Local energies of the ladder with Ising legs and Heisenberg rungs in a field

Each cell n ∈ ℤ has two spins ½, with Pauli matrices (Xₙ, Yₙ, Zₙ) and (X′ₙ, Y′ₙ, Z′ₙ), and

H = Σₙ [ZₙZₙ₊₁ + Z′ₙZ′ₙ₊₁ − 0.75 (ZₙZ′ₙ + YₙY′ₙ + XₙX′ₙ) − 2 (Xₙ + X′ₙ)].

Bound the ground-state energy per cell, e, by Barta's inequality with Jastrow functions.

Bounds are rounded outwards (lower ones down, upper ones and ⟨H⟩ up), but a fraction's decimal after ≈ is rounded to the nearest. Gaps come from the printed bounds.

No off-diagonal element in the z basis is positive. The ground state is then nonnegative, so for any ψ > 0, e is an average of the local energy Hψ/ψ per cell over configurations, and at least its minimum. A pattern lists the sites in the order 1, 1′, 2, … and repeats.

For ψ = 1 the local energy is −2.75 on ↑↑, −4.75 on ↑↑↑↓, −6.75 on ↑↑↓↓, −49/12 on ↑↑↑↑↑↓ and −65/12 on ↑↑↑↑↓↓, and a search of all patterns finds nothing lower than −6.75.

For ψ = Πₙ u^((1/2) (ZₙZₙ₊₁ + Z′ₙZ′ₙ₊₁)) v^((1/2) Z′ₙZₙ₊₁), lowering Zₙ and raising Z′ₙ multiplies ψ by u^(−Zₙ₋₁ + Z′ₙ₋₁ − Zₙ₊₁ + Z′ₙ₊₁) v^(−Z′ₙ₋₁ + Zₙ₊₁); lowering Zₙ, by u^(−Zₙ₋₁ − Zₙ₊₁) v^(−Z′ₙ₋₁); lowering Z′ₙ, by u^(−Z′ₙ₋₁ − Z′ₙ₊₁) v^(−Zₙ₊₁) (with the values before the move).

pattern | local energy | at u = 5/6, v = 9/10
↑↑ | 1.25 − 4u⁻²v⁻¹ | −5.1500
↑↓ | 2.75 − 1.5u⁻⁴v² − 4u⁻²v | −4.9534
↑↑↑↓ | −0.75 − u⁻²v⁻¹ − u⁻²v − u²v⁻¹ − u²v | −5.0426
↑↑↓↓ | −2.75 − 4u²v | −5.2500
↑↓↓↑ | −1.25 − 4u²v⁻¹ − 1.5u⁴v⁻² | −5.2295
↑↑↑↓↓↑ | −5/12 − (8/3)v⁻¹ − u²v⁻² − (4/3)u²v⁻¹ | −5.2658
↑↑↑↓↓↓↓↑ | −0.75v⁻² − 4v⁻¹ | −5.3704

Each piece of the local energy depends on at most six consecutive spins, so a configuration is a path through overlapping words, and the lowest is a cycle. The table shows a few, including the lowest from a search of them all, the pattern ↑↑↑↓↓↓↓↑, so e ≥ −145/27 ≈ −5.3704.

A matrix-product state of bond dimension 32 gives e ≤ −4.953. Each row below optimizes one factor for every product of z components of its type and of even degree. Distances count places in the order above. The factors printed above were simplified, so a row of the same type can do better. A gap is the distance to −4.953 as a fraction of |e| ≈ 4.953.

products | factors | e ≥ | gap | some lowest patterns | ⟨H⟩ in ψ | time
pairs, distance ≤ 1 | 2 | −6.481 | 31% | ↓↑, ↑↑↓↓, ↑↓↓↑ | −4.308 | 0.01 s
pairs, distance ≤ 2 | 4 | −5.278 | 6.6% | ↑↓, ↓↑, ↑↑↓↓ | −4.936 | 0.01 s
pairs, distance ≤ 3 | 6 | −5.155 | 4.1% | ↑↑, ↑↓, ↓↑ | −4.9447 | 0.03 s
pairs, distance ≤ 4 | 8 | −5.031 | 1.6% | ↑↑, ↑↑↓↓, ↑↓↓↑ | −4.9521 | 0.08 s
pairs, distance ≤ 5 | 10 | −5.023 | 1.4% | ↑↑↓↓, ↑↓↓↑, ↑↓↑↓↑↓↓↑ | −4.95222 | 0.1 s
pairs, distance ≤ 6 | 12 | −5.000 | 0.95% | ↑↑↓↓, ↑↓↓↑, ↑↑↑↑↑↑↓↓ | not computed | 0.6 s
degree ≤ 4, distance ≤ 3 | 8 | −5.115 | 3.3% | ↑↓, ↓↑, ↓↓ | −4.9470 | 0.04 s
degree ≤ 4, distance ≤ 4 | 16 | −5.017 | 1.3% | ↑↑, ↓↓, ↑↑↓↓ | −4.9518 | 0.2 s

So local energies and that state give −5.000 ≤ e ≤ −4.953. The lower bound comes from the optimized factors of the row “pairs, distance ≤ 6”, by a separate certificate that is not printed. For comparison, locally translation-invariant density matrices on seven spins give e ≥ −4.977 (0.4 s), a gap of 0.024, which is 2.0 times narrower than the 0.047 of local energies. Altogether, with those density matrices, −4.977 ≤ e ≤ −4.953.